²³O in the p1/2–s1/2–d5/2 shell model with a surface delta force, spin 5/2

²³O is modelled as two protons and nine neutrons outside an inert ¹²C core, in the finite basis of the orbits 0p1/2, 1s1/2 and 0d5/2 at ε = 0, 3.1 and 3.9 MeV. They interact only through the surface delta force −4πA δ(Ω₁₂), with all radial integrals set to 1 and A = 0.6 MeV for pairs of isospin 0 and 0.8 MeV for isospin 1. Bound E, the lowest of the 21 levels with spin I = 5/2 and either parity.

After allowing for any numerical error, bounds are rounded outwards (lower ones down, upper ones up). Gaps come from the printed numbers, and each set of other percentages is rounded to sum to 100%, counting any unlisted rest.

Diagonal elements of the interaction V, in MeV:
p1/2–p1/2, J = 0, 1: −0.80, −0.60
p1/2–s1/2, J = 0, 1: −1.20, −0.80 (T = 0) and 0, −0.53 (T = 1)
p1/2–d5/2, J = 2, 3: −1.20, −0.69 (T = 0) and 0, −0.69 (T = 1)
s1/2–s1/2, J = 0, 1: −0.80, −0.60
s1/2–d5/2, J = 2, 3: −0.48, −1.20 (T = 0) and −0.96, 0 (T = 1)
d5/2–d5/2, J = 0…5: −2.40, −0.98, −0.55, −0.55, −0.23, −0.86
Between J = 0 pairs in p1/2, s1/2, d5/2, V ≈ [−0.80, −0.80, −1.39; −0.80, −0.80, −1.39; −1.39, −1.39, −2.40].

Average over all determinants of protons (p1/2)², neutrons (p1/2)² (s1/2)² (d5/2)⁵. Pair counts times means of the unrounded V, isospin 0 then 1, are 3·(−0.600) + 3·(−0.800) for p1/2–p1/2, 2·(−0.900) + 6·(−0.400) for p1/2–s1/2, 5·(−0.900) + 15·(−0.400) for p1/2–d5/2, 1·(−0.800) for s1/2–s1/2, 10·(−0.400) for s1/2–d5/2 and 10·(−0.480) for d5/2–d5/2. With Σε = 25.7, this centroid, taken without regard to spin, is −2.80.

H is the sum over 55 pairs of V + (ε₁ + ε₂)/10, whose lowest eigenvalues, with their (J, T), are at least −3.434 (0⁺, 1), −1.236 (1⁺, 0), −1.011 (3⁺, 0) and −0.891 (0⁻, 0). So E ≥ 55·(−3.434) ≥ −188.87. By Sasaki's bound one pair state holds at most (11 − 1)/2 = 5 pairs, so filling the multiplets gives E ≥ 15·(−3.434) + 15·(−1.236) + 25·(−1.011) ≥ −95.33.

Minimizing ⟨H⟩ over two-body density matrices that obey necessary conditions gives a lower bound. Coupled to good angular momentum, the matrix has 30 entries, with ⟨I²⟩ = 35/4 (which fixes the spin only on average) and ⟨T²⟩ ≥ 63/4. D, Q and G require ⟨O†O⟩ ≥ 0 for O = aa, a†a† and a†a, and T1 and T2 require ⟨O†O + OO†⟩ ≥ 0 for a†a†a† and a†a†a, in blocks labelled by the rank, parity and isospin of O. Where a row's optimum clearly violates a block not yet imposed, one is named. The last row gives up isospin averaging, to fix exactly Z = 2 valence protons.
conditions | blocks, largest size | E ≥ | gap | violated eigenvalue | time
D | 16, 3 | −117.894 | 2864% | G(1⁺, 0): −11 | 10 ms
DQ | 32, 3 | −58.465 | 1378% | G(1⁺, 0): −3.5 | 20 ms
DG | 36, 3 | −8.412 | 127% | Q(1⁺, 0): −0.17 | 30 ms
DQG | 52, 3 | −7.190 | 96% | T2(3/2⁺, 1/2): −0.24 | 30 ms
+T1 | 75, 8 | −5.318 | 49% | T2(3/2⁺, 1/2): −0.071 | 60 ms
+T2 | 102, 24 | −4.763 | 35% | – | 0.1 s
+sharp Z | 110, 48 | −3.388 | 1.0% | – | 2 s
From above, diagonalization in the better parity sector (27 states, 20 ms) gives −3.348. So −3.388 ≤ E ≤ −3.348 MeV, with the lower bound from the +sharp Z row, whose own certificate isn't printed. Gaps to that upper bound are shares of 4.00 MeV, the depth of V's lowest eigenvalue.

In the trial state, the DQG certificate's squares make up its gap of 3.842 MeV (Q 50%, G 42%, D 8%). Of its 20 G blocks, these matter most. Listed, from unrounded values, are the lowest eigenvalue at the DQ optimum, the MeV lost if the block is dropped, its squares' value in the trial state, and the main transitions in its leading square.
block | eigenvalue | loss | value | transitions
(3⁺, 0) | −1.47 | 8.9 | 0.91 | 35% s1/2→d5/2, 34% d5/2→s1/2, 31% d5/2→d5/2
(1⁺, 0) | −3.50 | 2.1 | 0.11 | 73% p1/2→p1/2, 24% d5/2→d5/2
(2⁻, 0) | −1.42 | 1.0 | 0.17 | 93% d5/2→p1/2, 7% p1/2→d5/2
(1⁻, 0) | −3.38 | 0.71 | 0.14 | 80% s1/2→p1/2, 20% p1/2→s1/2
(0⁻, 0) | −3.38 | 0.58 | 0.01 | 99% s1/2→p1/2
(3⁻, 0) | −1.42 | 0.40 | 0.22 | 83% d5/2→p1/2, 17% p1/2→d5/2
(2⁺, 0) | −1.47 | 0.19 | 0.07 | 74% d5/2→d5/2, 13% s1/2→d5/2, 13% d5/2→s1/2

The orbits' occupations (uncertified), and the number of pairs in the fullest J = 0 isotriplet:
optimum | p1/2 | s1/2 | d5/2 | pairs
DQ | 2.14 | 2.00 | 6.86 | 21.26
DQG | 3.00 | 2.00 | 6.00 | 2.33
+T1 | 3.33 | 2.08 | 5.58 | 2.64
+T2 | 3.56 | 2.15 | 5.29 | 2.68
diagonalization | 3.81 | 2.06 | 5.13 | 2.86

With ⟨H⟩ ≤ −3.34 added, the last rung proves that the lowest state has, on average, 3.65 to 3.89 nucleons in p1/2, 2.00 to 2.14 in s1/2 and 5.07 to 5.26 in d5/2. So p1/2 holds at least 0.11 fewer than the 4 of simple filling.